Ground state of a quantum graph with two independent loops and four Dirichlet ends

The wires are AB, AC, CD, CF, DE, DG, EJ, EL, FH, GI, IJ, IK, JM, KL, LN, AO, FO, GO, KO of length 1. On each, the Hamiltonian is −d²/dx². At an end marked O, ψ = 0. At the vertices A to N, ψ is continuous and its outgoing slopes add up to zero. Bound the lowest level λ₁.

Bounds are rounded outwards (lower ones down, upper ones up), and the tabulated energies are rounded up. Gaps come from the printed bounds.

The total length is 19, and cutting AB, FH, JM or LN would isolate a part from O, so rearrangement onto an interval with one free end gives λ₁ ≥ π²/1444 ≥ 0.00683.

The torsion function w solves −w″ = 1. Its vertex values, named after the vertices, obey Σ(own − neighbour's)/ℓ = Σℓ/2, summed over a vertex's wires, of lengths ℓ:

6A − 2B − 2C = 3
−2A + 2B = 1
−2A + 6C − 2D − 2F = 3
−2C + 6D − 2E − 2G = 3
−2D + 6E − 2J − 2L = 3
−2C + 6F − 2H = 3
−2D + 6G − 2I = 3
−2F + 2H = 1
−2G + 6I − 2J − 2K = 3
−2E − 2I + 6J − 2M = 3
−2I + 6K − 2L = 3
−2E − 2K + 6L − 2N = 3
−2J + 2M = 1
−2L + 2N = 1

So (A, B, C, D, E, F, G, H, I, J, K, L, M, N) = (785, 898, 1118, 1445, 1786, 785, 1092, 898, 1492, 1865, 1180, 1709, 1978, 1822)/226.

wire | ℓ | w, with x from the first end | maximum | ∫w | ∫w²
AB | 1 | 785/226 + x − x²/2 | 3.973 at B | 3.8068 | 14.514
AC | 1 | 785/226 + 223x/113 − x²/2 | 4.947 at C | 4.2935 | 18.617
CD | 1 | 559/113 + 220x/113 − x²/2 | 6.394 at D | 5.7537 | 33.281
CF | 1 | 559/113 − 110x/113 − x²/2 | 4.947 at C | 4.2935 | 18.617
DE | 1 | 1445/226 + 227x/113 − x²/2 | 7.903 at E | 7.2316 | 52.487
DG | 1 | 1445/226 − 120x/113 − x²/2 | 6.394 at D | 5.6962 | 32.651
EJ | 1 | 893/113 + 96x/113 − x²/2 | 8.264 at x = 96/113 | 8.1608 | 66.610
EL | 1 | 893/113 + 18x/113 − x²/2 | 7.915 at x = 18/113 | 7.8156 | 61.095
FH | 1 | 785/226 + x − x²/2 | 3.973 at H | 3.8068 | 14.514
GI | 1 | 546/113 + 513x/226 − x²/2 | 6.602 at I | 5.8001 | 33.904
IJ | 1 | 746/113 + 243x/113 − x²/2 | 8.252 at J | 7.5103 | 56.633
IK | 1 | 746/113 − 199x/226 − x²/2 | 6.602 at I | 5.9948 | 36.098
JM | 1 | 1865/226 + x − x²/2 | 8.752 at M | 8.5855 | 73.734
KL | 1 | 590/113 + 321x/113 − x²/2 | 7.562 at L | 6.4749 | 42.383
LN | 1 | 1709/226 + x − x²/2 | 8.062 at N | 7.8953 | 62.358
AO | 1 | 785/226 − 336x/113 − x²/2 | 3.473 at A | 1.8201 | 4.319
FO | 1 | 785/226 − 336x/113 − x²/2 | 3.473 at F | 1.8201 | 4.319
GO | 1 | 546/113 − 979x/226 − x²/2 | 4.832 at G | 2.4993 | 8.193
KO | 1 | 590/113 − 1067x/226 − x²/2 | 5.221 at K | 2.6940 | 9.531

For a positive function, the least value of −w″/w is a lower bound (Barta), so λ₁ ≥ 1/max w ≥ 0.1142. As a trial state, w gives λ₁ ≤ ∫w/∫w² ≈ 101.95/643.86, at most 0.1584.

Grounding one more vertex (ψ = 0 there) gives a lowest level of at most λ₂. The new torsion function peaks at 8.181 for A, 8.489 for B, 43/6 for C, 5.035 for D, 2.910 for E, 8.181 for F, 109/19 for G, 8.489 for H, 4.390 for I, 4.103 for J, 267/49 for K, 4.820 for L, 5.773 for M and 6.550 for N. With E grounded it has A = 1075/446, B = 649/223, C = 629/223, D = 955/446, F = 1075/446, G = 469/223, H = 649/223, I = 595/223, J = 1041/446, K = 461/223, L = 907/446, M = 632/223, N = 565/223 and peaks at B and at H, so Barta gives λ₂ ≥ 0.343.

With more digits, the energy of w is 101.953/643.857 ≈ 0.158347, and its variance is 19/643.857 − 0.158347² ≈ 0.00444. Temple's bound is 0.158347 − 0.00444/(0.343 − 0.158347), so λ₁ ≥ 0.1343, above Barta's 0.1142. Each further step solves −v″ = w and replaces w by v. The table gives its energy and variance, and Temple's bound both with λ₂ ≥ 0.343 and with λ₂ ≥ 0.465, which an exact count of levels proves.

step | upper | variance | lower, with 0.343 | with 0.465 | smaller gap/upper | time so far
1 | 0.15835 | 0.00444 | 0.1343 | 0.1438 | 9.2% | <1 ms
2 | 0.1528728 | 0.0001913 | 0.15186 | 0.15225 | 0.41% | 3 ms
3 | 0.152343 | 2.0×10⁻⁵ | 0.152238 | 0.152279 | 0.042% | 6 ms
4 | 0.152286178 | 2.113×10⁻⁶ | 0.1522750 | 0.1522794 | 0.0045% | 9 ms